Pairing of 8 active spin-½ atoms in shells of a 2:1 oblate trap: quasi-spin bounds

Above one frozen level, the model keeps five levels at ε = 0, 1, 2, 3, 4 (in model units), with room for Ω = 2, 4, 6, 9, 12 time-reversed pairs. All 8 spin-½ atoms are paired (seniority 0). With p_j pairs in level j, and S₊ = Σ S_j₊ creating a pair in any state,
H = 2 p₂ + 4 p₃ + 6 p₄ + 8 p₅ − G S₊S₋, G = 0.06.
Bound the lowest energy E in this sector.

Bounds are rounded outwards (lower ones down, upper ones up), and the terms that go into them to the safe side. Gaps come from the printed numbers, unless stated otherwise.

The levels are quasi-spins 1, 2, 3, 9/2, 6, with S_j₊S_j₋ = p_j(Ω_j − p_j + 1). The Fermi sea p = (2, 2, 0, 0, 0) gives E ≤ 4 − 0.06·(2·1 + 2·3) = 3.52. The total quasi-spin is ≤ 33/2, so its Casimir gives S₊S₋ ≤ 4·30 = 120 and E ≥ 4 − 0.06·120 = −3.2. The state φ that attains 120 fills each level to 4/33, and has energy (4/33)·182 − 7.2 ≤ 14.861.

Schur complement. The state φ draws 4 of 33 places without replacement, so its energy variance is (4·29/32)·[1204/33 − (182/33)²] ≤ 21.9964. Orthogonal to φ the quasi-spin is ≤ 31/2, so S₊S₋ ≤ 3·29 and H ≥ 4 − 0.06·87 = −1.22. With φ's energy rounded down, the lower root of (14.8606 − E)(−1.22 − E) = 21.9964 gives E ≥ −2.488.

Cauchy–Schwarz. With weights w = 0.228, 0.378, 0.155, 0.125, 0.114 of sum 1, S₊S₋ ≤ Σ S_j₊S_j₋/w_j, so H ≥ Σ f_j(p_j) with convex f_j:
f₁ = −(0.06/0.228) p(3 − p), increments −0.526, 0
f₂ = 2 p − (0.06/0.378) p(5 − p), increments 1.365, 1.683, 2.000, 2.317
f₃ = 4 p − (0.06/0.155) p(7 − p), increments 1.677, 2.452, 3.226, 4.000, 4.774, 5.548
f₄ = 6 p − (0.06/0.125) p(10 − p), increments 1.680, 2.640, 3.600, 4.560, …, 9.360
f₅ = 8 p − (0.06/0.114) p(13 − p), increments 1.684, 2.737, 3.789, 4.842, …, 13.263
The 4 smallest increments end at 1.677 (next: 1.680) and give p = (2, 1, 1, 0, 0), so E ≥ −0.5264 + 1.365 + 1.6774 + 0 + 0 ≥ 2.516.

Barta. No off-diagonal element of H is positive, so E is at least the least local energy Hψ/ψ of any ψ > 0. With the amplitude Π x_j^p_j on each placement of the 4 pairs, Hψ/ψ = Σ 2ε_j p_j − G[4 + (Σ p_j/x_j)(Σ (Ω_j − p_j) x_j)]. For x = 1, 0.4792, 0.09613, 0.06106, 0.04474, the five lowest of the 65 fillings p and the highest are
(0, 0, 0, 0, 4): 32 − 0.06·(4 + 89.4055·5.40104) ≥ 2.787
(0, 0, 0, 4, 0): 24 − 0.06·(4 + 65.5094·5.33576) ≥ 2.787
(0, 0, 4, 0, 0): 16 − 0.06·(4 + 41.6104·5.19548) ≥ 2.788
(2, 2, 0, 0, 0): 4 − 0.06·(4 + 6.1737·2.6216) ≥ 2.788
(0, 0, 0, 1, 3): 30 − 0.06·(4 + 83.4315·5.38472) ≥ 2.804
(0, 3, 0, 0, 1): 14 − 0.06·(4 + 28.6118·4.09766) ≥ 6.725
So E ≥ 2.787.

Pair vibrations (RPA). Close the lowest level, with two pairs and energy 0. Let b = S_j₋/√Ω_j above and S_j₊/√Ω_j below. Then b†b is at most the number of excitations and [b, b†] ≤ 1, so Bogoliubov's sum of squares for true bosons, if stable, still bounds H from below. The modes solve
2/z + 4/(2 − z) + 6/(4 − z) + 9/(6 − z) + 12/(8 − z) = 1/0.06.
At z = 1.5574 the left side is at most 1.28420 + 9.03751 + 2.45640 + 2.02585 + 1.86261 < 1/0.06, so this chemical potential is stable, and the root below that is ≤ 0.2049. Its shift from the closed level gives the zero-point energy, and the two extra pairs count at the chemical potential, so E ≥ 0 + 2·1.5574 − (0.2049 − 0) ≥ 2.909.

The projected BCS state (S₁₊ + 0.16 S₂₊ + 0.025 S₃₊ + 0.013 S₄₊ + 0.0091 S₅₊)⁴|0⟩/4! has a squared norm of about 0.00478, the t⁴ coefficient of (1 + t)² (1 + 0.0256 t)⁴ (1 + 0.000625 t)⁶ (1 + 0.000169 t)⁹ (1 + 0.00008281 t)¹². It has ⟨p⟩ ≈ 1.96, 1.89, 0.0919, 0.0375, 0.0245 and, from unrounded values, Σ 2ε_j⟨p_j⟩ ≤ 4.55983 and ⟨S₊S₋⟩ ≥ 22.80479, so E ≤ 4.55983 − 0.06·22.80479 ≤ 3.1916. Barta's least and greatest local energies Hψ/ψ for a converged ψ > 0 (65 components, 10 ms) give 3.1692 ≤ E ≤ 3.1693, with ⟨p⟩ ≈ 1.96, 1.89, 0.0879, 0.0384, 0.0241. That upper bound is a gain of 0.3507 on the sea, of which this projected state misses 6.4%.

The column G = 0.06 gives the gap from each lower bound above to 3.1693, as a share of that gain. The other two use their own gains, and retuned, unrounded bounds.
method | G = 0.015 | G = 0.06 | G = 0.24 | time
Casimir | 11319% | 1816% | 122% | <1 ms
Schur | 15933% | 1613% | 72% | <1 ms
Cauchy–Schwarz | 789% | 186% | 29% | 50 ms
Barta | 271% | 109% | 4.1% | 70 ms
bosons | 239% | 74% | 29% | 90 ms